Bazley against Temple for masses 1/2, 1 and 50 and charges −2, −1 and 6

In the 3D continuum (ħ = 1), three particles with masses 1/2, 1 and 50 and charges −2, −1 and 6 have
H = p₁² + p₂²/2 + p₃²/100 + 2/r₁₂ − 12/r₁₃ − 6/r₂₃.
E is the bottom of the spectrum at zero total momentum.

Final and intermediate bounds are rounded outwards (lower ones down, upper ones up), with the masses around a fixed centre rounded up. Gaps come from the printed bounds.

1. Bazley's projection. Dropping p₃²/100 leaves the masses 1/2 and 1 around a fixed centre. Without 2/r₁₂ the ground state is exp(−6r₁₃ − 6r₂₃), at −36 − 18 = −54, and the next level is 27/2 higher. That alone gives E ≥ −54. The bare ground state has ⟨r₁₂⟩ = 35/(16·6) = 35/96, so by Cauchy–Schwarz 2/r₁₂ is at least 2/(35/96) times its projector. That lifts this one state and leaves the next level where it is.
E ≥ −54 + min(2/(35/96), 27/2) = −1698/35 ≥ −48.515. It also shows that H's second level is at least −40.5.

2. Unscreened exponents. For ψ = exp(−5.94r₁₃ − 5.88r₂₃),
Hψ/ψ = −53.26938 − 0.0012/r₁₃ − 0.0024/r₂₃ + 2/r₁₂ − 0.698544·cos θ, with θ the angle at 3.
1/r₁₃ has mean and standard deviation 5.94, and 1/r₂₃ has 5.88; cos θ has mean 0 and variance 1/3. These are independent. Particle 2's cloud has the potential 1/r − (5.88 + 1/r)e^(−11.76r), and ⟨1/r₁₂²⟩ = ∫k dk/((1 + k²/141.1344)(1 + k²/138.2976))².
⟨1/r₁₂⟩ = 5.94·5.88·(5.94² + 3·5.94·5.88 + 5.88²)/11.82³ ≈ 3.69364
⟨1/r₁₂²⟩ = 2·34.9272²·69.858/0.7092² − 8·34.9272⁴·ln(5.94/5.88)/0.7092³ ≈ 23.2841, so Var(1/r₁₂) ≈ 9.6411
⟨1/(r₁₂r₁₃)⟩ = 5.94²·5.88·17.7/11.82² ≈ 26.2838, so their covariance is about 4.3436
⟨1/(r₁₂r₂₃)⟩ = 5.88²·5.94·17.76/11.82² ≈ 26.1065, so their covariance is about 4.3879
⟨cos θ/r₁₂⟩ = 34.9272²/11.82³ ≈ 0.73871
H's mean is −53.26938 − 0.0012·5.94 − 0.0024·5.88 + 2·3.69364, between −45.904 and −45.903, so E ≤ −45.903. Its variance, about (0.0012·5.94)² + (0.0024·5.88)² + 0.698544²/3 + 4·9.6411 − 0.0048·4.3436 − 0.0096·4.3879 − 2.794176·0.73871, is at most 36.61.
Temple's inequality, mean − variance/(second level − mean), gives E ≥ −45.904 − 36.61/(45.903 − 40.5) ≥ −52.680.

3. Screened exponents. For ψ = exp(−5.7r₁₃ − 5.2r₂₃),
Hψ/ψ = −46.6053 − 0.486/r₁₃ − 0.696/r₂₃ + 2/r₁₂ − 0.5928·cos θ.
1/r₁₃ has mean and standard deviation 5.7, and 1/r₂₃ has 5.2.
⟨1/r₁₂⟩ = 5.7·5.2·(5.7² + 3·5.7·5.2 + 5.2²)/10.9³ ≈ 3.39765
⟨1/r₁₂²⟩ = 2·29.64²·59.53/5.45² − 8·29.64⁴·ln(5.7/5.2)/5.45³ ≈ 19.7101, so Var(1/r₁₂) ≈ 8.1661
⟨1/(r₁₂r₁₃)⟩ = 5.7²·5.2·16.1/10.9² ≈ 22.8942, so their covariance is about 3.5276
⟨1/(r₁₂r₂₃)⟩ = 5.2²·5.7·16.6/10.9² ≈ 21.5346, so their covariance is about 3.8668
⟨cos θ/r₁₂⟩ = 29.64²/10.9³ ≈ 0.67839
H's mean is −46.6053 − 0.486·5.7 − 0.696·5.2 + 2·3.39765, between −46.200 and −46.199, so E ≤ −46.199. Its variance, about (0.486·5.7)² + (0.696·5.2)² + 0.5928²/3 + 4·8.1661 − 1.944·3.5276 − 2.784·3.8668 − 2.3712·0.67839, is at most 34.33.
Temple's inequality gives E ≥ −46.200 − 34.33/(46.199 − 40.5) ≥ −52.224.

4. Retuned exponents, aimed at Temple's bound. For ψ = exp(−5.8r₁₃ − 5.5r₂₃),
Hψ/ψ = −49.4039 − 0.284/r₁₃ − 0.39/r₂₃ + 2/r₁₂ − 0.638·cos θ.
1/r₁₃ has mean and standard deviation 5.8, and 1/r₂₃ has 5.5.
⟨1/r₁₂⟩ = 5.8·5.5·(5.8² + 3·5.8·5.5 + 5.5²)/11.3³ ≈ 3.528264
⟨1/r₁₂²⟩ = 2·31.9²·63.89/3.39² − 8·31.9⁴·ln(5.8/5.5)/3.39³ ≈ 21.24868, so Var(1/r₁₂) ≈ 8.8000
⟨1/(r₁₂r₁₃)⟩ = 5.8²·5.5·16.8/11.3² ≈ 24.34283, so their covariance is about 3.8789
⟨1/(r₁₂r₂₃)⟩ = 5.5²·5.8·17.1/11.3² ≈ 23.49593, so their covariance is about 4.0905
⟨cos θ/r₁₂⟩ = 31.9²/11.3³ ≈ 0.70525
H's mean is −49.4039 − 0.284·5.8 − 0.39·5.5 + 2·3.528264, between −46.140 and −46.139, so E ≤ −46.139. Its variance, about (0.284·5.8)² + (0.39·5.5)² + 0.638²/3 + 4·8.8000 − 1.136·3.8789 − 1.56·4.0905 − 2.552·0.70525, is at most 30.07.
Temple's inequality gives E ≥ −46.140 − 30.07/(46.139 − 40.5) ≥ −51.473.

Result: −48.515 ≤ E ≤ −46.199. Relative to the trial state's total binding, 46.199, the gaps are 16.9% (no repulsion), 5.0% (Bazley), 14.0% (Temple, unscreened exponents), 13.0% (Temple, screened exponents) and 11.4% (Temple, retuned exponents). A large basis gives −46.344 (uncertified), 2.171 above the lower bound and 0.145 below the upper. By Eckart's inequality, the ground state's weight in exp(−5.7r₁₃ − 5.2r₂₃) is at least (46.199 − 40.5)/(48.515 − 40.5) ≥ 0.71.

Second case. Three particles with masses 1/2, 1 and 50 and charges −3/2, −1 and 6 have
H = p₁² + p₂²/2 + p₃²/100 + 3/(2r₁₂) − 9/r₁₃ − 6/r₂₃.

1. Bazley's projection. Since p₃² = (p₁ + p₂)² = −p₁²/2 + p₂²/3 + (2/3)((3/2)p₁ + p₂)², the kinetic energy is at least that of masses 0.503 and 0.994 around a fixed centre. Without 3/(2r₁₂) the ground state is exp(−4.527r₁₃ − 5.964r₂₃), at −20.3715 − 17.892 = −38.2635, and the next level is 13.419 higher. That alone gives E ≥ −38.264. The bare ground state has ⟨r₁₂⟩ = 3/9.054 + 3/11.928 − (3·4.527² + 7·4.527·5.964 + 3·5.964²)/(2·10.491³) ≤ 0.4282, so by Cauchy–Schwarz 3/(2r₁₂) is at least (3/2)/0.4282 times its projector.
E ≥ −38.2635 + min((3/2)/0.4282, 13.419) ≥ −34.761. It also shows that H's second level is at least −24.845.

2. Unscreened exponents. For ψ = exp(−4.46r₁₃ − 5.88r₂₃),
Hψ/ψ = −37.72346 + 0.0092/r₁₃ − 0.0024/r₂₃ + 3/(2r₁₂) − 0.524496·cos θ, with θ the angle at 3.
1/r₁₃ has mean and standard deviation 4.46, and 1/r₂₃ has 5.88; cos θ has mean 0 and variance 1/3. These are independent. Particle 2's cloud has the potential 1/r − (5.88 + 1/r)e^(−11.76r), and ⟨1/r₁₂²⟩ = ∫k dk/((1 + k²/79.5664)(1 + k²/138.2976))².
⟨1/r₁₂⟩ = 4.46·5.88·(4.46² + 3·4.46·5.88 + 5.88²)/10.34³ ≈ 3.15835
⟨1/r₁₂²⟩ = 2·26.2248²·54.466/14.6828² − 8·26.2248⁴·ln(5.88/4.46)/14.6828³ ≈ 17.0886, so Var(1/r₁₂) ≈ 7.1134
⟨1/(r₁₂r₁₃)⟩ = 4.46²·5.88·16.22/10.34² ≈ 17.7442, so their covariance is about 3.6580
⟨1/(r₁₂r₂₃)⟩ = 5.88²·4.46·14.8/10.34² ≈ 21.3457, so their covariance is about 2.7746
⟨cos θ/r₁₂⟩ = 26.2248²/10.34³ ≈ 0.62210
H's mean is −37.72346 + 0.0092·4.46 − 0.0024·5.88 + (3/2)·3.15835, between −32.960 and −32.959, so E ≤ −32.959. Its variance, about (0.0092·4.46)² + (0.0024·5.88)² + 0.524496²/3 + (9/4)·7.1134 + 0.0276·3.6580 − 0.0072·2.7746 − 1.573488·0.62210, is at most 15.21.
Temple's inequality, mean − variance/(second level − mean), gives E ≥ −32.960 − 15.21/(32.959 − 24.845) ≥ −34.835.

3. Screened exponents. For ψ = exp(−4.1r₁₃ − 5.6r₂₃),
Hψ/ψ = −32.9717 − 0.718/r₁₃ − 0.288/r₂₃ + 3/(2r₁₂) − 0.4592·cos θ.
1/r₁₃ has mean and standard deviation 4.1, and 1/r₂₃ has 5.6.
⟨1/r₁₂⟩ = 4.1·5.6·(4.1² + 3·4.1·5.6 + 5.6²)/9.7³ ≈ 2.94461
⟨1/r₁₂²⟩ = 2·22.96²·48.17/14.55² − 8·22.96⁴·ln(5.6/4.1)/14.55³ ≈ 14.8689, so Var(1/r₁₂) ≈ 6.1982
⟨1/(r₁₂r₁₃)⟩ = 4.1²·5.6·15.3/9.7² ≈ 15.3075, so their covariance is about 3.2346
⟨1/(r₁₂r₂₃)⟩ = 5.6²·4.1·13.8/9.7² ≈ 18.8580, so their covariance is about 2.3682
⟨cos θ/r₁₂⟩ = 22.96²/9.7³ ≈ 0.57760
H's mean is −32.9717 − 0.718·4.1 − 0.288·5.6 + (3/2)·2.94461, between −33.112 and −33.111, so E ≤ −33.111. Its variance, about (0.718·4.1)² + (0.288·5.6)² + 0.4592²/3 + (9/4)·6.1982 − 2.154·3.2346 − 0.864·2.3682 − 1.3776·0.57760, is at most 15.48.
Temple's inequality gives E ≥ −33.112 − 15.48/(33.111 − 24.845) ≥ −34.985.

4. Retuned exponents, aimed at Temple's bound. For ψ = exp(−4.3r₁₃ − 5.8r₂₃),
Hψ/ψ = −35.8313 − 0.314/r₁₃ − 0.084/r₂₃ + 3/(2r₁₂) − 0.4988·cos θ.
1/r₁₃ has mean and standard deviation 4.3, and 1/r₂₃ has 5.8.
⟨1/r₁₂⟩ = 4.3·5.8·(4.3² + 3·4.3·5.8 + 5.8²)/10.1³ ≈ 3.07302
⟨1/r₁₂²⟩ = 2·24.94²·52.13/15.15² − 8·24.94⁴·ln(5.8/4.3)/15.15³ ≈ 16.1880, so Var(1/r₁₂) ≈ 6.7445
⟨1/(r₁₂r₁₃)⟩ = 4.3²·5.8·15.9/10.1² ≈ 16.7155, so their covariance is about 3.5015
⟨1/(r₁₂r₂₃)⟩ = 5.8²·4.3·14.4/10.1² ≈ 20.4195, so their covariance is about 2.5960
⟨cos θ/r₁₂⟩ = 24.94²/10.1³ ≈ 0.60371
H's mean is −35.8313 − 0.314·4.3 − 0.084·5.8 + (3/2)·3.07302, between −33.060 and −33.059, so E ≤ −33.059. Its variance, about (0.314·4.3)² + (0.084·5.8)² + 0.4988²/3 + (9/4)·6.7445 − 0.942·3.5015 − 0.252·2.5960 − 1.4964·0.60371, is at most 12.47.
Temple's inequality gives E ≥ −33.060 − 12.47/(33.059 − 24.845) ≥ −34.579.

Result: −34.579 ≤ E ≤ −33.111. Relative to the trial state's total binding, 33.111, the gaps are 15.6% (no repulsion), 5.0% (Bazley), 5.2% (Temple, unscreened exponents), 5.7% (Temple, screened exponents) and 4.4% (Temple, retuned exponents). A large basis gives −33.187 (uncertified). By Eckart's inequality, the ground state's weight in exp(−4.1r₁₃ − 5.6r₂₃) is at least (33.111 − 24.845)/(34.579 − 24.845) ≥ 0.84.